Two strictly correlated electrons in a row of two model atoms

On a continuous line, the density ρ is a sum of normalized peaks, with weights 1 for exp(−1.5|x|) and 1 for exp(−3|x − 2|). Pairs at distance d repel with w = 1/(d + 1). V is the least mean repulsion of any plan, a joint distribution of the two positions with density ρ.

Bounds on the repulsion are rounded outwards (lower ones down, upper ones up). Gaps come from the printed numbers.

Let N(x) be the mean number to the left of x. For falling, convex w, Seidl's plan is optimal (Colombo, De Pascale and Di Marino): draw t uniformly from (0, 1), and put the electrons where N(x) = t and t + 1. It keeps the count in every interval as steady as whole numbers allow. Here the electrons' territories meet at x = 1.33.

To bound its energy, cut t into K equal slices. Since w is convex, a pair's mean repulsion in a slice is at least w at its mean distance (Jensen), and at most the chord of w there, drawn across all distances that the positions' ranges allow (w at the least, if they are unbounded). For K = 5, with the chords from unrounded positions:
t | ranges of the positions | mean positions | repulsion ≥ | ≤
0 to 0.2 | −∞ to −0.61, 1.33 to 1.75 | −1.28, 1.57 | 0.259 | 0.340
0.2 to 0.4 | −0.61 to −0.15, 1.75 to 1.95 | −0.35, 1.86 | 0.311 | 0.315
0.4 to 0.6 | −0.15 to 0.15, 1.95 to 2.09 | 0.00, 2.02 | 0.331 | 0.333
0.6 to 0.8 | 0.15 to 0.59, 2.09 to 2.33 | 0.344, 2.198 | 0.350 | 0.356
0.8 to 1 | 0.59 to 1.33, 2.33 to ∞ | 0.952, 2.690 | 0.365 | 0.501

Averaging over the slices, with the last upper bound standing for V in gap/V:
K | V ≥ | V ≤ | gap/V | time
1 | 0.318 | 1.000 | 210% | <0.01 s
2 | 0.321 | 0.512 | 59% | <0.01 s
5 | 0.3232 | 0.3690 | 14% | 0.01 s
20 | 0.3244 | 0.3303 | 1.8% | 0.04 s
100 | 0.32475 | 0.32547 | 0.22% | 0.2 s
500 | 0.324812 | 0.324915 | 0.032% | 0.9 s

The dual certificate is the Kantorovich potential u, whose slope at x is the leftward force from the other electron when one is at x. With u(−∞) = 0, uncertified and from unrounded positions:
x | ρ | N(x) | the other | u′ | u
−2.5 | 0.018 | 0.012 | 1.4 | 0.042 | 0.207
−2 | 0.037 | 0.025 | 1.4 | 0.051 | 0.230
−1.5 | 0.079 | 0.053 | 1.5 | 0.063 | 0.258
−1 | 0.17 | 0.112 | 1.6 | 0.077 | 0.293
−0.5 | 0.36 | 0.236 | 1.8 | 0.092 | 0.335
0 | 0.75 | 0.501 | 2.0 | 0.110 | 0.386
0.5 | 0.37 | 0.769 | 2.3 | 0.129 | 0.445
1 | 0.24 | 0.913 | 2.6 | 0.145 | 0.515
1.5 | 0.41 | 1.059 | −1.4 | −0.065 | 0.550
2 | 1.5 | 1.475 | 0.0 | −0.109 | 0.506
2.5 | 0.35 | 1.877 | 0.9 | −0.143 | 0.442
3 | 0.083 | 1.970 | 1.2 | −0.130 | 0.372

Moving the peaks, with their shapes fixed (K = 200):
centres | V ≥ | V ≤
0, 1 | 0.43509 | 0.43547
0, 1.5 | 0.37575 | 0.37610
0, 3 | 0.24992 | 0.25016
0, 4 | 0.20095 | 0.20116